E⊗e Jahn–Teller model with spin–orbit splitting: lowest level of a sector

A doublet (σz = ±1, σ₊ = σ₋† = |↑⟩⟨↓|) couples to the two circular components a and b of an untruncated vibration. In units of a's quantum,
H = a†a + b†b + 0.25σz + 0.2(aσ₊ + a†σ₋) + 0.2(b†σ₊ + bσ₋).
Enclose the lowest energy E among the states that H connects to |0,0,↓⟩ (no quanta in a, none in b).

Bounds and percentage ranges are rounded outwards (lower ends down, upper ends up). Gaps, misses and percentage errors come from the printed numbers.

aσ₊ annihilates |0,0,↓⟩, and b†σ₊ and a†σ₋ alternately generate |0,0,↓⟩, |0,1,↑⟩, |1,1,↓⟩, |1,2,↑⟩, |2,2,↓⟩, …. In this chain d(n) = ⟨n|H|n⟩ and β(n) = ⟨n−1|H|n⟩², counting sites from 0.
|j,j,↓⟩: d(2j) = j + j − 0.25 = 2j − 0.25, β(2j) = 0.04j.
|j,j+1,↑⟩: d(2j+1) = j + (j+1) + 0.25 = 2j + 1.25, β(2j+1) = 0.04(j+1).
Thus d = −0.25, 1.25, 1.75, 3.25, 3.75, 5.25, 5.75, 7.25, … and β = 0, 0.04, 0.04, 0.08, 0.08, 0.12, 0.12, 0.16, ….

For any weight q > 0, a link can lower the energy by at most qψ(n)² + (β/q)ψ(n−1)², by a completed square. So H ≥ diag R, with R(n) = d(n) − q(n) − β(n+1)/q(n+1) and q(0) = 0. The weights q(2j) = 1.25j and q(2j+1) = 1.25(j+1) give
R(2j) = 2j − 0.25 − 1.25j − 0.032 = 0.75j − 0.282,
R(2j+1) = 2j + 1.25 − 1.25(j+1) − 0.032 = 0.75j − 0.032.
So R = −0.282, −0.032, 0.468, 0.718, 1.218, … and E ≥ R(0) = −0.282.

Now keep sites 0 to 3 exact. For the tail, q(2j) = 1.6j and q(2j+1) = 1.6(j+1) give
R(2j) = 2j − 0.25 − 1.6j − 0.025 = 0.4j − 0.275,
R(2j+1) = 2j + 1.25 − 1.6(j+1) − 0.025 = 0.4j − 0.375.
Beyond site 3, R(n) ≥ R(5) = 0.425 ≥ x = −0.2767, so there the pivots of H − x, eliminated inwards by p(n) = d(n) − x − β(n+1)/p(n+1), are at least q(n). From q(4) = 3.2, rounding down:
p(3): 3.5267 − 0.08/3.2 → 3.5017
p(2): 2.0267 − 0.08/3.5017 → 2.0038
p(1): 1.5267 − 0.04/2.0038 → 1.5067
p(0): 0.0267 − 0.04/1.5067 → 0.0001
All are positive, so E ≥ −0.2767. The state ψ = (100, −13, 1) has Σψ² = 10170 and Σdψ² = −2500 + 211.25 + 1.75 = −2287, and the links subtract 2(1300√0.04 + 13√0.04) ≥ 525.2, so ⟨H⟩ ≤ (−2287 − 525.2)/10170 ≤ −0.2765.

The coupling lowers the level by S = d(0) − E ≈ 0.0266. Each row is a separate certificate, whose pivots keep more digits than the worked ones.
last site kept | lower (pivots) | upper (chain cut there) | gap/S | time
1 | −0.27664 | −0.27620 | 0.017 | 3 ms
2 | −0.2765505 | −0.2765461 | 1.7e-4 | 3 ms
3 | −0.276550076 | −0.276550047 | 1.1e-6 | 3 ms

The bound −0.282 misses by 20% of S, of which 82% is ⟨R⟩ − R(0) and 18% the dropped squares. Uncertified, ⟨a†a⟩ ≈ 1.74e-4, ⟨b†b⟩ ≈ 0.0175 and ⟨σz⟩ ≈ −0.965.

Second-order perturbation theory about site 0 gives −0.25 − 0.04/1.5 ≈ −0.27666667, which is too low by 0.44% of S. Fourth order adds (0.04/1.5²)(0.04/1.5 − 0.04/2) ≈ 0.00011852, and the sum, −0.27654815, is too high by 0.0071% to 0.0073% of S.

With the couplings scaled by λ, new round weights, and the miss and S taken from each row's upper bound:
λ | bound from the least R | E | its miss/S
0.25 | −0.252000 | [−0.251667, −0.251666] | 20%
0.5 | −0.25800 | [−0.25666, −0.25665] | 20%
1.5 | −0.310000 | [−0.309422, −0.309421] | 0.97%
2 | −0.3780 | [−0.3549, −0.3548] | 22%
3 | −0.49000 | [−0.48164, −0.48163] | 3.6%